The head of the 2 ← 0 band of ¹³⁷Ba¹²C

For the ³Σ⁻ state of ¹³⁷Ba¹²C, with electron spin ignored, let ρ = r/(2.536 Å) > 0 be the scaled bond length and z = 1 − 1/ρ. At rotational quantum number J, in cm⁻¹,

H_J = 0.2376(−d²/dρ² + J(J + 1)/ρ²) + V, V = 167400z² − 126000z³ − 367000z⁴ + 429000z⁵ + 3100000z⁶.

The constant B = 0.2376 belongs to the reduced mass 11.033 u. V was fitted to B3LYP/def2-TZVPP energies from 2.23 to 3.01 Å (rms error 2 cm⁻¹ about its unrounded minimum) and made to keep a single well outside that range; the rounded numbers define H_J.

Its eigenvalues are E(v, J), v = 0, 1, …. The R branch has lines R(J) = E(2, J + 1) − E(0, J). Find a J at which they stop rising and turn back, and prove it. All claims are about this model, not about experiment.

Bounds, including derived ones, are rounded outwards (lower ones down, upper ones up). Widths come from the rounded bounds, not all of which are printed.

An uncertified grid solution has rotational constants B₀ = 0.236856 and B₂ = 0.233863. With m = J + 1 the lines are then near 784.30 + 0.470719m − 0.002993m², highest at J ≈ 77.6. The centrifugal term −4Dm³, with D = 0.2376²/167400 = 3.37×10⁻⁷, moves this to 73.9, and the grid's own lines peak at J = 72. A proof needs opposite signs for

R(72) − R(71) = E(2, 73) − E(2, 72) − E(0, 72) + E(0, 71),
R(73) − R(72) = E(2, 74) − E(2, 73) − E(0, 73) + E(0, 72).

Upper bounds alone decide neither. Sharp lower bounds up to v = 2 need a rough one on v = 3. Sturm's theorem gives V ≥ 131500z² on z < 1. This Kratzer potential has the exact levels 131500·(1 − g/n²), with g = 131500/0.2376 = 553451.178 and n = v + ½ + √(g + (J + ½)²). Hence E(3, 71) ≥ 2415.4 (n = 750.871011), E(3, 72) ≥ 2448.5 (n = 750.967343), E(3, 73) ≥ 2482 (n = 751.064999) and E(3, 74) ≥ 2516 (n = 751.163981).

At J = 73, the 3 functions ρ^(825.1 + k) exp(−814ρ), k = 0, 1, 2, have Ritz values θ = 1468.396, 1854.643, 2236.506, rounded up. The residuals (H − θᵢ)φᵢ of the Ritz vectors have the Gram matrix

G ≈ [24.59, −6.468, −0.8020; −6.468, 92.57, −14.94; −0.8020, −14.94, 218.8].

The distances to 2482 are d = 1014, 627.4, 245.5. Lehmann's lower bounds are the eigenvalues of the matrix form of Temple's formula,

θᵢδᵢⱼ − Gᵢⱼ/√(dᵢdⱼ) ≈ [1468.371, 0.008, 0.002; 0.008, 1854.495, 0.038; 0.002, 0.038, 2235.614],

namely E(0, 73) ≥ 1468.371, E(1, 73) ≥ 1854.495 and E(2, 73) ≥ 2235.613.

The table's first two rows take their upper bounds from ρ^825.1 to ρ^827.1, times exp(−814ρ), and each later row adds one power at either end. Widths of enclosures are relative to 2B = 0.4752, the spacing of lines near the band's origin. Bounds that are not printed are kept to 7 decimals. Lehmann's times leave out optimizing the Kratzer potential and the exponents.

lower bounds | width of E(0, 73) | width of E(2, 73) | R(72) − R(71) | R(73) − R(72) | time
Kratzer | 4880% | 20800% | [−122, 122] | [−122, 122] | 300 ms
Lehmann, 3 functions | 5.3% | 188% | [−1.0, 1.0] | [−1.0, 1.0] | 20 ms
Lehmann, 5 functions | 0.0060% | 183% | [−0.9, 0.9] | [−0.9, 0.9] | 30 ms
Lehmann, 7 functions | 4.2×10⁻⁵% | 0.16% | [0.0043, 0.0060] | [−0.0027, −0.0011] | 30 ms
Lehmann, 9 functions | 2.1×10⁻⁵% | 0.021% | [0.00499, 0.00519] | [−0.00202, −0.00180] | 40 ms
Lehmann, 11 functions | 2.1×10⁻⁵% | 4.2×10⁻⁵% | [0.0050930, 0.0050936] | [−0.0019049, −0.0019042] | 40 ms

Both signs are first decided with 7 functions. The last row gives

J | E(0, J) | E(2, J + 1) | R(J)
71 | [1400.7173763, 1400.7173764] | [2202.7041587, 2202.7041589] | [801.9867823, 801.9867826]
72 | [1434.3197262, 1434.3197263] | [2236.3116019, 2236.3116021] | [801.9918756, 801.9918759]
73 | [1468.3744877, 1468.3744878] | [2270.3644588, 2270.3644591] | [801.9899710, 801.9899714]

So the R branch of ¹³⁷Ba¹²C turns back at J = 72, about 17.7 cm⁻¹ above the band's origin. The rigid estimate 77.6 is 6 lines too late, and the corrected one, 73.9, is 2 lines too late.

Gaps and ratios use the printed bounds unless stated. Intermediate decimals and uncertified values are each rounded from full precision.